Temple and Schur bounds for Cr₃Ni as a triangle with a dangling site

Sites 1, 2, 3 are Cr³⁺ (s = 3/2); site 4 is Ni²⁺ (s = 1). H = Σ J Sᵢ·Sⱼ over 4 bonds (model values, cm⁻¹):
J = 11 on 1–3
J = 10 on 1–2, 3–4
J = 8 on 2–3
Bound E(S), the lowest energy of total spin S, and find the ground state's spin.

Bounds are rounded outwards (lower ones down, upper ones up), and the squared elements w and the terms of Schur's sum are rounded up. Errors and differences come from the printed numbers.

With S(…) summing spins, H is H₀ = 10 S₁·S₂ + 10 S(1,2,4)·S₃ plus V = S₁·S₃ − 2 S₂·S₃. If S(1,2) and S(1,2,4) have spins a and b, H₀ has Kambe's levels ε = 5 a(a+1) − 5 b(b+1) + 5 S(S+1) − 56.25. Piece by piece,
  S₁·S₃ ≥ −(3/2)×(3/2 + 1) = −3.75
  −2 S₂·S₃ ≥ −2×(3/2)×(3/2) = −4.5
So V ≥ −3.75 − 4.5 = −8.25.

By Weyl, a sector's nth level is at least its nth ε − 8.25; ρ is this bound for n = 2. Its first Kambe state has ⟨H⟩ = η ≥ E, where each bond of V adds J × projection factors × the dot product of the groups it joins. V's squared elements w to other states follow from 6j symbols, and only nonzero ones are listed. Temple gives E ≥ η − Σw/(ρ − η) if η < ρ. The Schur complement gives E ≥ L if L < ρ and Σ w/(ε − 8.25 − L) ≤ η − L.

S = 1/2, 6 multiplets: (a, b) = (1, 2) at ε = −72.5, (0, 1) at −62.5, (1, 1) at −52.5, (2, 2) at −52.5, …
  η = −72.5 + 1×(1/4)×(−9/2) − 2×(1/4)×(−9/2) = −71.375, and ρ = −70.75.
  To (0, 1) at −62.5: w = (1 + 2)²×25/32 < 7.0313
  To (1, 1) at −52.5: w = (1 − 2)²×5/64 = 0.078125
  To (2, 2) at −52.5: w = (1 + 2)²×81/80 = 9.1125
  To (2, 1) at −32.5: w = (1 + 2)²×1/80 = 0.1125
  Temple: E ≥ −71.375 − 16.334425/0.625 ≥ −97.52, worse than Weyl's −80.75.
  Schur: L = −74.14 works, as 7.0313/3.39 + 0.078125/13.39 + 9.1125/13.39 + 0.1125/33.39 ≤ 2.0742 + 0.0059 + 0.6806 + 0.0034 = 2.7641 ≤ 2.765.

S = 3/2, 9 multiplets: (a, b) = (2, 3) at ε = −67.5, (1, 2) at −57.5, (0, 1) at −47.5, (1, 1) at −37.5, …
  η = −67.5 + 1×(1/3)×(−6) − 2×(1/3)×(−6) = −65.5, and ρ = −65.75.
  To (1, 2) at −57.5: w = (1 + 2)²×63/50 = 11.34
  To (2, 2) at −37.5: w = (1 − 2)²×7/40 = 0.175
  To (3, 3) at −37.5: w = (1 + 2)²×1/4 = 2.25
  To (3, 2) at −7.5: w = (1 + 2)²×1/400 = 0.0225
  Temple fails, as η ≥ ρ.
  Schur: L = −69.05 works, as 11.34/3.3 + 0.175/23.3 + 2.25/23.3 + 0.0225/53.3 ≤ 3.437 + 0.008 + 0.097 + 0.001 = 3.543 ≤ 3.55.

Diagonalization certifies −72.73813 ≤ E(1/2) ≤ −72.73812. Errors from that upper end, relative to η − E ≈ −71.375 + 72.73812 = 1.36312, with Schur and Ritz keeping the lowest Kambe states exactly:
  Weyl: ≥ −80.75 (588%)
  Temple: ≥ −97.52 (1818%)
  1 state: ≥ −74.14 (103%), ≤ −71.375 (100%)
  2 states: ≥ −73.12 (28%), ≤ −72.10 (47%)
  4 states: ≥ −72.73863 (0.037%), ≤ −72.7360 (0.16%)

For other spins Weyl gives E(5/2) ≥ −60.75 from (3, 4), E(7/2) ≥ −25.75 from (3, 4), E(9/2) ≥ 19.25 from (3, 4), and no less for the rest. So S = 1/2 is lowest, by between −69.05 + 72.73812 = 3.68812 and −65.5 + 72.73813 = 7.23813 cm⁻¹.